Band minimum with Rashba spin–orbit coupling and a Zeeman term, in a hexagonal lattice with plane group p31m

A spin-½ particle in the infinite plane has H = p² + 0.8 p₁σy − 0.8 p₂σx + 0.3 σz + V, where p₁ and p₂ are the components of −i∇ along ∇x and across it (on the side of ∇y), and

V = 0.5 C₁ − 0.3 C₂
C₁ = cos x + cos y + cos(x − y)
C₂ = sin(2x − y) − sin(x − 2y) − sin(x + y)

The coordinates are the phases bᵢ·r of the cell's reciprocal basis, so ∇² = ∂x² + ∂x∂y + ∂y², with energies in units of ħ²b₁²/2m. Reciprocal vectors G = (h, j) have integer entries, and |G|² = h² + hj + j². Bound its least energy E₁ over all Bloch vectors.

Bounds are rounded outwards (lower ones down, upper ones up), and squared distances are rounded up. Percentages come from the printed numbers.

Term by term V ≥ −(0.5×3 + 0.3×3) = −2.4, and subdividing the cell proves V ≥ v = −0.949. First bound E₀, the least energy of p² + V, whose eigenfunction is positive and so fully symmetric.

function | t = p² | mean square
f₁ = 1 | 0 | 1
f₂ = cos x + cos y + cos(x − y) | 1 | 3/2
f₃ = cos(2x − y) + cos(x − 2y) + cos(x + y) | 3 | 3/2
f₄ = sin(2x − y) − sin(x − 2y) − sin(x + y) | 3 | 3/2
f₅ = cos 2x + cos 2y + cos(2x − 2y) | 4 | 3/2
f₆ = sin(3x − 2y) + sin(3x − y) − sin(2x − 3y) − sin(2x + y) − sin(x − 3y) − sin(x + 2y) | 7 | 3

C₁f₁ = f₂
C₂f₁ = f₄
Vf₁ = 0.5 f₂ − 0.3 f₄
C₁f₂ = (3/2) f₁ + f₂ + f₃ + (1/2) f₅
C₂f₂ = (1/2) f₆
Vf₂ = 0.75 f₁ + 0.5 f₂ + 0.5 f₃ + 0.25 f₅ − 0.15 f₆

Orthogonal to f₁ and f₂, p² + V ≥ t + v ≥ 3 − 0.949 = 2.051. So E = −0.285 is a lower bound if the Schur complement of p² + V − E on f₁ and f₂ is nonnegative. Each other function lowers that by at most the product of its couplings over t + v − E, which leaves [[a, b], [b, c]], with
a = 0.285 − 0.135/2.336 ≥ 0.2272
c = 2.6775 − 0.375/2.336 − 0.09375/3.336 − 0.0675/6.336 ≥ 2.4782
b = 0.75
As a > 0 and ac ≥ b², E₀ ≥ −0.285. From above, f₁ + u f₂ has energy (1.5 u + 2.25 u²)/(1 + 1.5 u²), and u = −0.29 gives E₀ ≤ −0.218. More functions give −0.2635 ≤ E₀ ≤ −0.2634.

Without V the least energy is min [p² − √(0.64 p² + 0.09)] = −0.300625, so E₁ ≥ −1.250. Multiplying the minimizing spinor plane wave by that eigenfunction gives E₁ ≤ E₀ − 0.300625 ≤ −0.564. Completing squares, H = (p₁ + 0.4σy)² + (p₂ − 0.4σx)² − 0.32 + 0.3σz + V. A gauge field, even a matrix one, can't bring the kinetic energy below that of the spinor's modulus, so this diamagnetic inequality gives E₁ ≥ E₀ − 0.32 − 0.3 ≥ −0.884. Or give a share s of p² to the spin terms and the rest to V, and add the two parts' least energies. These rows include the best of s = 0.1, 0.2, …, 0.9:

s | spin part ≥ | lattice part ≥ | E₁ ≥
0.4 | −0.457 | −0.345 | −0.802
0.6 | −0.352 | −0.407 | −0.759
0.8 | −0.313 | −0.504 | −0.817

V's symmetries, with the spin turned to match and time reversed for each reflection, leave 1/6 of the zone, a quadrilateral with corners Γ = (0, 0), M = (1/2, 0), M′ = (0, 1/2) and K = (1/3, 1/3). Keep 146 spinor waves, and use H ≥ p² − 0.8 |p| − 1.249 on the rest, with |p| ≥ |G| − max |k|, in a Schur complement at energy 0.4, to get a lower matrix. Cut the domain into cells, and let μ be the lower matrix's least eigenvalue at k, which is at most the lowest band there. For any point c, μ − |k − c|² is concave in k, so its least value at the corners bounds the whole cell. With rounded entries, eight triangles give E₁ ≥ −0.632:

corners | μ there | c | squared distance to c | least difference
Γ, (0, 1/4), (1/12, 1/12) | −0.617, −0.614, −0.616 | (0, 0.12) | 0.015, 0.017, 0.006 | −0.632
Γ, (1/4, 0), (1/12, 1/12) | −0.617, −0.614, −0.616 | (0.12, 0) | 0.015, 0.017, 0.006 | −0.632
(0, 1/4), M′, (1/6, 1/6) | −0.614, −0.597, −0.612 | (0.08, 0.3) | 0.013, 0.031, 0.014 | −0.628
(1/12, 1/12), (0, 1/4), (1/6, 1/6) | −0.616, −0.614, −0.612 | (0.08, 0.16) | 0.006, 0.008, 0.009 | −0.622
(1/12, 1/12), (1/4, 0), (1/6, 1/6) | −0.616, −0.614, −0.612 | (0.16, 0.08) | 0.006, 0.008, 0.009 | −0.622
(1/6, 1/6), M′, K | −0.612, −0.597, −0.597 | (0.17, 0.3) | 0.019, 0.035, 0.034 | −0.632
(1/6, 1/6), M, K | −0.612, −0.597, −0.597 | (0.3, 0.17) | 0.019, 0.035, 0.034 | −0.632
(1/4, 0), M, (1/6, 1/6) | −0.614, −0.597, −0.612 | (0.3, 0.08) | 0.013, 0.031, 0.014 | −0.628

Ritz's value at Γ gives E₁ ≤ −0.616329. The slack is the distance to the best upper bound, as a share of E₀ − E₁ ≈ 0.353. Now bisect the worst cell repeatedly, each half keeping its parent's bound if that is better. Here the corner values and distances aren't rounded.

method | E₁ ≥ | slack | time
diamagnetic | −0.884 | 76% | –
sharing, s = 0.6 | −0.759 | 40% | –
two triangles | −0.691 | 21% | 36 ms
eight triangles | −0.631 | 4.2% | 0.2 s
30 triangles | −0.6187 | 0.67% | 0.8 s
120 triangles | −0.61653 | 0.057% | 3.8 s
500 triangles | −0.616334 | 0.0014% | 15 s

So −0.616334 ≤ E₁ ≤ −0.616329. The spin terms gain between 1.17 and 1.18 times what they do without V. At other couplings:

spin–orbit terms times | E₀ − E₁ | without V | a near-best k
0.5 | [0.311, 0.312] | 0.300 | (0, 0)
1 | [0.352, 0.353] | 0.301 | (0, 0)
1.5 | [0.551, 0.552] | 0.423 | (0.33, 0.33)